Building a superpotential for a Coulomb, logarithmic and linear potential for bottom–charm mesons, one function at a time

In the continuum in three dimensions, H = −0.4∇² + V(r), in GeV and GeV⁻¹, for a reduced mass of 1.25, with V(r) = −0.25/r + 0.4 ln r + 0.1r. Bound the lowest level E with ℓ = 0 and with ℓ = 1 by factorizing H. Errors are relative to the kinetic energy.

Bounds are rounded outwards (lower ones down, upper ones up). Errors come from the printed numbers, unless stated otherwise.

For ℓ = 0 and any φ(r), let A = d/dr − 1/r + φ. On reduced radial functions H = 0.4A†A + L, where L = V + 0.4(φ′ + 2φ/r − φ²), so E ≥ inf L (Barta), as A†A ≥ 0. If the solution of Au = 0 has a finite norm and energy, it gives the upper bound ⟨L⟩. Maximizing inf L is a convex problem. Of 32 candidate terms, each step adds the one that does best and can be rounded and proved in interval arithmetic, with near ties going to the shorter formula. A few of the others, picked by rank, are compared with it, using unrounded and uncertified optima. The tables give each step's bounds, L at a few radii, and the time to round and prove the lower bound. Errors are measured from the middle of the node count's interval.

1. Alone, √(2 + r) leaves an error of 20%. Using a constant instead would make it 1.6 times as large, and using 1/(5 + r) instead would make it 2.4 times as large. With φ = 0.5√(2 + r), L = −0.25/r − 0.2 + 0.4√(2 + r)/r + 0.4 ln r + 0.1/√(2 + r) ≥ 0.294, tightest at r ≈ 0.83. Here u = r exp(−(2 + r)^(3/2)/3).
2. Adding r/√(4 + r²) removes 90% of the error. That gain would be 96% as large with r e^(−0.2r), 12% with √(5 + r) and under 1% with 1/r. With φ = 0.37√(2 + r) + 0.565r/√(4 + r²), L = −0.25/r − 0.10952 + 0.04524r + 0.296√(2 + r)/r + 0.4 ln r − 0.16724r√(2 + r)/√(4 + r²) + 0.074/√(2 + r) + 0.678/√(4 + r²) − 0.12769r²/(4 + r²) − 0.226r²/(4 + r²)^(3/2) ≥ 0.3655, tightest at r ≈ 0.64 and 1.9. Here u = r exp(−37(2 + r)^(3/2)/150 − 0.565√(4 + r²)).
3. Adding 1/(0.5 + r) removes 70% of the error. That gain would be 92% as large with r e^(−2r), 31% with √r and under 1% with 1/r. With φ = 0.496√(2 + r) + 0.295r/√(4 + r²) − 0.162/(0.5 + r), φ′ = 0.248/√(2 + r) + 1.18/(4 + r²)^(3/2) + 0.648/(1 + 2r)² and L ≥ 0.3711, tightest at r ≈ 1.8.
4. Adding e^(−r) removes 46% of the error. That gain would be 84% as large with r/(0.25 + r²). With φ = 0.49√(2 + r) + 0.326r/√(4 + r²) − 0.23/(0.5 + r) + 0.1066e^(−r), φ′ = 0.245/√(2 + r) + 1.304/(4 + r²)^(3/2) + 0.92/(1 + 2r)² − 0.1066e^(−r) and L ≥ 0.3722, tightest at r ≈ 0.58 and 1.6.
5. Adding r e^(−0.2r) removes 55% of the error. That gain would be 99% as large with r/√(25 + r²). With φ = 0.499√(2 + r) + 0.17r/√(4 + r²) − 0.23/(0.5 + r) + 0.092e^(−r) + 0.07426r e^(−0.2r), φ′ = 0.2495/√(2 + r) + 0.68/(4 + r²)^(3/2) + 0.92/(1 + 2r)² − 0.092e^(−r) + 0.014852(5 − r)e^(−0.2r) and L ≥ 0.37292, tightest at r ≈ 0.77 and 2.1.

A validated node count gives 0.37350363 < E < 0.37350364, with a kinetic energy near 0.392.
step | lower | error | upper | error | L(0.2) | L(0.71) | L(1.3) | L(2.1) | L(4) | time
1 | 0.294 | 20% | 0.3791 | 1.4% | 0.940 | 0.299 | 0.327 | 0.413 | 0.578 | 8 ms
2 | 0.3655 | 2.0% | 0.37368 | 0.045% | 0.5611 | 0.3659 | 0.3689 | 0.3659 | 0.4176 | 40 ms
3 | 0.3711 | 0.61% | 0.373518 | 0.0037% | 0.4040 | 0.3720 | 0.3723 | 0.3717 | 0.3969 | 0.1 s
4 | 0.3722 | 0.33% | 0.373519 | 0.0039% | 0.3738 | 0.3724 | 0.3725 | 0.3735 | 0.3976 | 0.2 s
5 | 0.37292 | 0.15% | 0.3735053 | 0.00042% | 0.37696 | 0.37295 | 0.37336 | 0.37293 | 0.38326 | 0.2 s

Refitting without one term multiplies the final unrounded error by 9.5 (√(2 + r)), 4.4 (r/√(4 + r²)), 9.2 (1/(0.5 + r)), 3.2 (e^(−r)) and 2.2 (r e^(−0.2r)). At step 4 the dual optimum (uncertified), the lowest-energy distribution that these terms can't rule out, puts probabilities 0.014, 0.205 and 0.781 at r ≈ 0.154, 0.540 and 1.61. Its ⟨r⟩ ≈ 1.37 and ⟨V⟩ ≈ −0.0141 compare with the true 1.41 and −0.0187.

For ℓ = 1, L = V + 0.4(φ′ + 4φ/r − φ²).

1. Alone, √(2 + r) leaves an error of 9.6%. Using a constant instead would make it 2.3 times as large, and using 1/(10 + r) instead would make it 3.2 times as large. With φ = 0.47√(2 + r), L = −0.25/r − 0.17672 + 0.01164r + 0.752√(2 + r)/r + 0.4 ln r + 0.094/√(2 + r) ≥ 0.796, tightest at r ≈ 2.1. Here u = r² exp(−47(2 + r)^(3/2)/150).
2. Adding r e^(−0.1r) removes 89% of the error. That gain would be 99% as large with r/√(25 + r²). With φ = 0.29√(2 + r) + 0.197r e^(−0.1r), L = −0.25/r − 0.06728 + 0.06636r + 0.464√(2 + r)/r + 0.4 ln r − 0.045704r√(2 + r)e^(−0.1r) + 0.394e^(−0.1r) − 0.00788r e^(−0.1r) + 0.058/√(2 + r) − 0.0155236r²e^(−0.2r) ≥ 0.8288, tightest at r ≈ 1.8 and 4.1. Here u = r² exp(−29(2 + r)^(3/2)/150 + 19.7e^(−0.1r) + 1.97r e^(−0.1r)).
3. Adding r/(0.25 + r²) removes 87% of the error. That gain would be 89% as large with 1/(0.5 + r). With φ = 0.383√(2 + r) + 0.1247r e^(−0.1r) − 0.1636r/(0.25 + r²), φ′ = 0.1915/√(2 + r) + 0.01247(10 − r)e^(−0.1r) + 0.6544(1 + 2r)(2r − 1)/(1 + 4r²)² and L ≥ 0.83219, tightest at r ≈ 1.0, 1.7 and 3.1.

A validated node count gives 0.83270899 < E < 0.83270900, with a kinetic energy near 0.382.
step | lower | error | upper | error | L(0.6) | L(1.5) | L(2.3) | L(3.4) | L(5) | time
1 | 0.796 | 9.6% | 0.8355 | 0.73% | 1.289 | 0.824 | 0.798 | 0.833 | 0.909 | 10 ms
2 | 0.8288 | 1.0% | 0.83283 | 0.032% | 0.9545 | 0.8302 | 0.8297 | 0.8298 | 0.8313 | 20 ms
3 | 0.83219 | 0.14% | 0.8327165 | 0.0020% | 0.8445 | 0.83225 | 0.83226 | 0.83223 | 0.83645 | 60 ms

At step 3 the dual optimum (uncertified), the lowest-energy distribution that these terms can't rule out, puts probabilities 0.134, 0.267 and 0.599 at r ≈ 1.05, 1.71 and 3.06. Its ⟨r⟩ ≈ 2.43 and ⟨V⟩ ≈ 0.451 compare with the true 2.44 and 0.451.

These factorizations alone put the excitation energy between 0.4586 and 0.4598.